Density-matrix conditions for a C₁₂H₁₂ non-Kekulé diradical with one square in the Hubbard model

The molecule is C₁₂H₁₂, with the SMILES [CH2]C([CH2])=C(C(=C)C=C)C1=CC=C1. Its 12 carbons, numbered in that order, have one π orbital each, and the 12 bonds are 1–2–3, 4–5–6, 7–8, 9–10–11–12, 2–4, 4–9, 5–7 and 9–12. The Hamiltonian is H = −t Σ hᵢⱼ + U Σ nᵢ↑nᵢ↓, where hᵢⱼ = Σσ (c†ᵢσ cⱼσ + h.c.) hops along a bond. Here t = 1 and U = 2, so energies are in units of t.

We bound E₀, the lowest energy of this finite lattice model with 12 π electrons and any spin, by minimizing ⟨H⟩ under conditions that every two-electron density matrix obeys. The dual solutions are verified in interval arithmetic.

Bounds are rounded outwards (lower ones down, upper ones up, after a tiny safety margin that can shift even round values). Gaps, gains and their percentages come from the printed numbers.

The Hückel levels are ±2.353, ±1.848, ±1.519, ±0.765, ±0.396 and 0 (twice), so 12 free electrons leave an open shell, with two in the two orbitals at 0. The best determinant found, with Sᶻ = 1, gives E₀ ≤ −8.565 and a Lanczos vector of spin 1 over 853,776 determinants gives E₀ ≤ −9.230, a correlation energy of 0.665.

Averaged over spin rotations and the four permutations of the atoms that preserve H, the one- and two-electron density matrices have 2967 distinct entries, which fix ⟨H⟩ and are tied by ⟨Σnᵢ⟩ = 12 and ⟨c†c(Σnᵢ − 12)⟩ = 0. Condition D asks for ⟨A†A⟩ ≥ 0 for every combination A of products cc, which gives blocks of 78 singlet and 66 triplet pairs. Alone, it lets all 66 electron pairs take the ground state of two electrons with the one-body terms divided by 11. That energy is at least −0.3908 for a singlet and −0.3819 for a triplet, so E₀ ≥ 66×(−0.3908) = −25.7928. This puts 9.92 electrons in one orbital.

Q does the same for c†c†, and G for c†c less a constant, with 144 charge and 144 spin operators. T1 and T2 ask for ⟨A†A + AA†⟩ ≥ 0 with A made of ccc or of c†cc, in which three-electron terms cancel. Here their terms lie on at most two atoms or on one of the 16 connected triples. Symmetry splits the blocks further.

conditions | largest block | seconds | E₀ ≥ | gap/correlation energy
DQ | 57 | 9.3 | −10.978 | 263%
DG | 102 | 23 | −9.476 | 37%
DQG | 102 | 28 | −9.434 | 31%
DQG + T1 | 115 | 32 | −9.365 | 20%
DQG + T2 terms within a bond | 102 | 26 | −9.434 | 31%
DQG + T2 terms on any two atoms | 286 | 41 | −9.366 | 20%
DQG + T1 + T2 | 355 | 68 | −9.313 | 12%

The optima found violate the missing conditions by these lowest eigenvalues, for A with a unit vector of coefficients over distinct products of spin orbitals.

optimum | Q (singlet, triplet) | G (charge, spin) | T1 (spin ½, 3/2) | T2 (spin ½, 3/2)
D | −4.8, −4.8 | −19, −50 | −3.9, −3.1 | −27, −26
DQ | imposed | −0.48, −0.46 | −0.088, −0.035 | −0.50, −0.40
DG | −0.058, −0.0049 | imposed | −0.042, −0.018 | −0.062, −0.021
DQG | imposed | imposed | −0.013, −0.015 | −0.017, −0.019
DQG + T1 | imposed | imposed | imposed | −0.028, −0.0096

A most violated T2 operator at the DQG optimum has 0%, 75% and 25% of its weight on one, two and three atoms. Of the 0.121 that T1 and T2 gain together, T1 alone brings 57% and T2 within bonds 0%. Taking one block out of DQG lowers its unrounded bound by 0.229 for G's spin block, 0.085 for G's charge block, 0.039 for D's singlets and 0.039 for Q's singlets, and by under 0.001 for D's triplets or Q's triplets. Some of the uncertified optimal moments compare with the symmetry-averaged trial state's as follows.

moment | DQ | DQG | all five | trial state
⟨n₁↑n₁↓⟩ | 0.054 | 0.095 | 0.100 | 0.105
⟨n₂↑n₂↓⟩ | 0.090 | 0.173 | 0.182 | 0.185
⟨n₄↑n₄↓⟩ | 0.082 | 0.162 | 0.173 | 0.182
⟨n₅↑n₅↓⟩ | 0.084 | 0.168 | 0.179 | 0.183
⟨n₆↑n₆↓⟩ | 0.074 | 0.126 | 0.133 | 0.138
⟨h₁₂⟩ | 1.218 | 1.179 | 1.178 | 1.196
⟨h₂₄⟩ | 0.671 | 0.781 | 0.794 | 0.749
⟨h₄₅⟩ | 0.737 | 0.827 | 0.823 | 0.790
⟨h₄₉⟩ | 1.343 | 1.241 | 1.265 | 1.311
⟨h₅₆⟩ | 1.525 | 1.421 | 1.448 | 1.482
⟨S₁·S₂⟩ | −0.644 | −0.277 | −0.261 | −0.259
⟨S₂·S₄⟩ | −0.178 | −0.111 | −0.105 | −0.085
⟨S₄·S₅⟩ | −0.223 | −0.118 | −0.109 | −0.094
⟨S₄·S₉⟩ | −0.699 | −0.261 | −0.267 | −0.275
natural occupation 5 | 1.892 | 1.761 | 1.748 | 1.801
natural occupation 6 | 1.000 | 1.000 | 1.000 | 1.000
natural occupation 7 | 1.000 | 1.000 | 0.999 | 1.000
natural occupation 8 | 0.108 | 0.239 | 0.252 | 0.199

As U varies, the first three rungs give these lower bounds.

U | best determinant | trial spin | E₀ ≤ | DQ | DG | DQG | last gap/correlation energy
−4 | −29.128 | 0 | −30.439 | −264.001 | −31.017 | −30.901 | 35%
1 | −11.042 | 1 | −11.255 | −12.015 | −11.335 | −11.319 | 30%
2 | −8.565 | 1 | −9.230 | −10.978 | −9.476 | −9.434 | 31%
4 | −5.417 | 1 | −6.439 | −9.598 | −6.970 | −6.902 | 45%
8 | −2.922 | 1 | −3.780 | −7.923 | −4.419 | −4.373 | 69%
16 | −1.490 | 1 | −1.999 | −6.080 | −2.493 | −2.478 | 94%